Anharmonic zero-point energy of SF₂

In dimensionless normal coordinates q ∈ ℝ³, without rotational and Coriolis terms, model SF₂ by H = Σωᵢ(pᵢ² + qᵢ²)/2 + V₃ + V₄ + 0.008Σqᵢ⁶, with pᵢ = −i∂ᵢ. In cm⁻¹, ω₁ = 827 (S–F stretch), ω₂ = 796 (S–F stretch) and ω₃ = 344 (bend), and

V₃ = −29q₁³ − 15q₁²q₃ − 100q₁q₂² − 10q₃³,
V₄ = 1.2q₁⁴ + 11q₁²q₂² − 2q₁²q₃² + 1.9q₂⁴ − 3.6q₂²q₃² + 0.64q₃⁴.

These are the leading terms, rounded, of a fit to B3LYP/def2-TZVPP gradients, and the sextic wall is added by hand. Bound the lowest eigenvalue E. All claims are about this model, not about experiment.

Bounds, including any figure marked "at least", are rounded outwards (lower ones down, upper ones up), and the threshold for t is rounded up. Widths and percentages come from the printed numbers.

The wall is needed. Without it, the potential along q = t(1, 0, 1) is 585.5t² − 54t³ − 0.16t⁴, negative beyond t = 10.6, so a wave packet moved out there has arbitrarily low energy.

The harmonic ground state has energy 983.5, plus ¾(1.2 + 1.9 + 0.64) + ¼(11 − 2 − 3.6) = 4.155 from V₄ and 0.045 from the wall. So E ≤ 987.7. At second order, V₃'s mean slopes lower this by 93.5²/1654 + 22.5²/688 = 6.021, and its three-quantum states by 1.389 (1.033 from q₁q₂²). The result, 980.290, is no bound.

For polynomials Wᵢ(q), ‖(∂ᵢ + Wᵢ)ψ‖² ≥ 0 says that pᵢ² ≥ ∂ᵢWᵢ − Wᵢ². So E ≥ L if the potential plus Σωᵢ(∂ᵢWᵢ − Wᵢ²)/2 − L is a sum of squares. A semidefinite program finds W and Gram matrices of sizes 13 and 7, which are then made exact and checked. The slack is the distance from L to the best upper bound, 980.38, relative to the 7.32 by which the harmonic state lies above that.

terms in Wᵢ | coefficients | L | slack | time
linear | 7 | 698.8 | 3850% | 100 ms
linear, and qᵢ², qᵢ³ | 12 | 889.3 | 1240% | 100 ms
any quadratic (without qᵢ³) | 17 | 963.1 | 236% | 100 ms
cubic in qᵢ and one other mode | 30 | 979.2 | 16% | 90 ms
any cubic | 33 | 979.2 | 16% | 100 ms

Ritz's method gives E ≤ 981.73 with up to 2 quanta (10 states) and 980.38 with up to 4 quanta (35 states). Up to 14 quanta change none of these digits.

The last certificate's largest terms are

W₁ ≈ 0.999q₁ − 0.075 − 0.039q₂² − 0.035q₁² − 0.01q₁q₃
W₂ ≈ q₂ − 0.084q₁q₂ + 0.006q₂q₃ + 0.002q₁²q₂ − 0.002q₂q₃²
W₃ ≈ 0.997q₃ − 0.034 − 0.029q₃² − 0.021q₁² − 0.015q₂²

To first order, −100q₁q₂² calls for 2·(−100)/2419 = −0.083 as the coefficient of q₁q₂ in W₂; the optimum has −0.084. The dual program is a relaxation: it minimizes the energy over moments of q that obey just these inequalities. The next table gives the fall in L when one Wᵢ alone is kept linear, and uncertified moments for linear W / cubic W / the best Ritz state.

mode | loss | ⟨q⟩ | ⟨q²⟩ | ⟨q⁴⟩
1 (827) | 78 | 0.052 / 0.114 / 0.113 | 0.704 / 0.518 / 0.517 | 23.57 / 0.63 / 0.81
2 (796) | 69 | 0 | 0.720 / 0.506 / 0.504 | 34.28 / 0.55 / 0.76
3 (344) | 15 | 0.081 / 0.067 / 0.067 | 0.968 / 0.510 / 0.510 | 73.51 / 0.77 / 0.78

Of the first row's slack, the second row (one-mode terms) removes 68%, and the fourth (those and pairs of modes) 99.58%. For this model of SF₂, 979.2 ≤ E ≤ 980.38, a width of 0.12% of E. The harmonic value 983.5 is too high by at least 3.1, and the second-order one is not excluded. With the wall raised from 0.008, the same methods give [979.78, 980.47] (width 0.69) at 0.024 and [980.33, 980.81] (width 0.48) at 0.08.

Gaps and ratios use the printed bounds unless stated. Intermediate decimals and uncertified values are each rounded from full precision. The final lower bound is the row 'any cubic', and needs its whole certificate, not just the terms printed.